Three strictly correlated electrons in a dot of 10 squares

In the continuous plane, the density ρ is constant on unit squares, listed with their lowest corners: A (0,0) 0.2, B (1,0) 0.2, C (2,0) 0.2, D (3,0) 0.15, E (0,1) 0.3, F (1,1) 0.35, G (2,1) 0.25, H (1,2) 0.65, J (2,2) 0.35, K (1,3) 0.35. Pairs at distance d repel with w = 1/d. V is the least mean repulsion of any plan, a joint distribution of the 3 positions with density ρ.

Bounds on V are rounded outwards (lower ones down, upper ones up). Gaps come from the printed numbers.

With ∫rρ = (5.1, 5.45) and ∫r²ρ = 23.70, the mean d² of a pair is at most (23.70 − 55.71/3) = 5.13, which would need a fixed centre of mass. As w is falling and convex in d², V ≥ 1.324.

A plan on cell centres becomes a continuous one, with the same distances, when all particles slide together across their cells. This one gives V ≤ 1.689:
probability | cells | d² | repulsion, rounded
0.05 | AFK | 2, 10, 4 | 0.7071 + 0.3162 + 0.5000 = 1.5233
0.15 | AGH | 5, 5, 2 | 0.4472 + 0.4472 + 0.7071 = 1.6015
0.2 | BHJ | 4, 5, 1 | 0.5000 + 0.4472 + 1.0000 = 1.9472
0.2 | CEH | 5, 5, 2 | 0.4472 + 0.4472 + 0.7071 = 1.6015
0.15 | DFK | 5, 13, 4 | 0.4472 + 0.2774 + 0.5000 = 1.2246
0.1 | EGH | 4, 2, 2 | 0.5000 + 0.7071 + 0.7071 = 1.9142
0.15 | FJK | 2, 4, 2 | 0.7071 + 0.5000 + 0.7071 = 1.9142

For a lower bound, take any plan and round each coordinate up or down at random, independently and without bias, to a mesh of spacing h. That adds a variance of h²/6 on average, so if w″ ≤ κ the repulsion rises by at most κh²/6 for each pair and axis, or κh² in all. Lowering 1/d to (3c² − d²)/(2c³) for d < c makes κ = 2/c³. Whatever the plan, each cell's weight goes equally to its corners, giving node occupations m. So for any potential u on the nodes, the rounded plan costs at least the mesh bound, Σmu + min(repulsion − Σu), minimized over all their configurations. For h = 1 and c = 2.2, with an optimal u rounded:
y = 0, x = 0, 1, 2, 3, 4: m = 0.05, 0.1, 0.1, 0.0875, 0.0375; u = 0.064, 0.234, 0.263, 0.153, 0
y = 1, x = 0, 1, 2, 3, 4: m = 0.125, 0.2625, 0.25, 0.15, 0.0375; u = 0.251, 0.488, 0.518, 0.35, 0.108
y = 2, x = 0, 1, 2, 3: m = 0.075, 0.325, 0.4, 0.15; u = 0.317, 0.572, 0.632, 0.397
y = 3, x = 1, 2, 3: m = 0.25, 0.3375, 0.0875; u = 0.441, 0.471, 0.313
y = 4, x = 1, 2: m = 0.0875, 0.0875; u = 0.187, 0.216
Rounded down, Σmu is 1.2657 and the minimum is 0.0609, with particles at (0, 0), (2, 2) and (2, 2).

Finer meshes, with upper bounds from sliding plans across cells of side h (the best of which stands for V in gap/V), give
h | nodes | c | mesh bound | κh², rounded up | V ≥ | V ≤ | gap/V | time
1 | 19 | 2.2 | 1.326 | 0.188 | 1.138 | 1.689 | 36% | 0.02 s
1/2 | 57 | 1.8 | 1.439 | 0.086 | 1.353 | 1.544 | 13% | 0.06 s
1/3 | 115 | 1.7 | 1.466 | 0.046 | 1.420 | 1.522 | 6.7% | 0.3 s
1/4 | 193 | 1.7 | 1.470 | 0.026 | 1.444 | 1.516 | 4.8% | 1 s
1/6 | 409 | 1.6 | 1.487 | 0.014 | 1.473 | 1.512 | 2.6% | 10 s

Averages over the finest plan (uncertified):
one electron in | the others' centre | nearest neighbour
A, around (0.5, 0.5) | (1.9, 2.3) | 2.1
B, around (1.5, 0.5) | (1.8, 2.6) | 1.8
C, around (2.5, 0.5) | (1.5, 2.4) | 2.0
D, around (3.5, 0.5) | (1.4, 2.1) | 2.4
E, around (0.5, 1.5) | (2.2, 1.8) | 1.7
F, around (1.5, 1.5) | (2.0, 2.1) | 1.6
G, around (2.5, 1.5) | (1.0, 1.9) | 1.7
H, around (1.5, 2.5) | (1.8, 1.4) | 1.6
J, around (2.5, 2.5) | (1.4, 1.6) | 1.6
K, around (1.5, 3.5) | (1.7, 1.3) | 1.7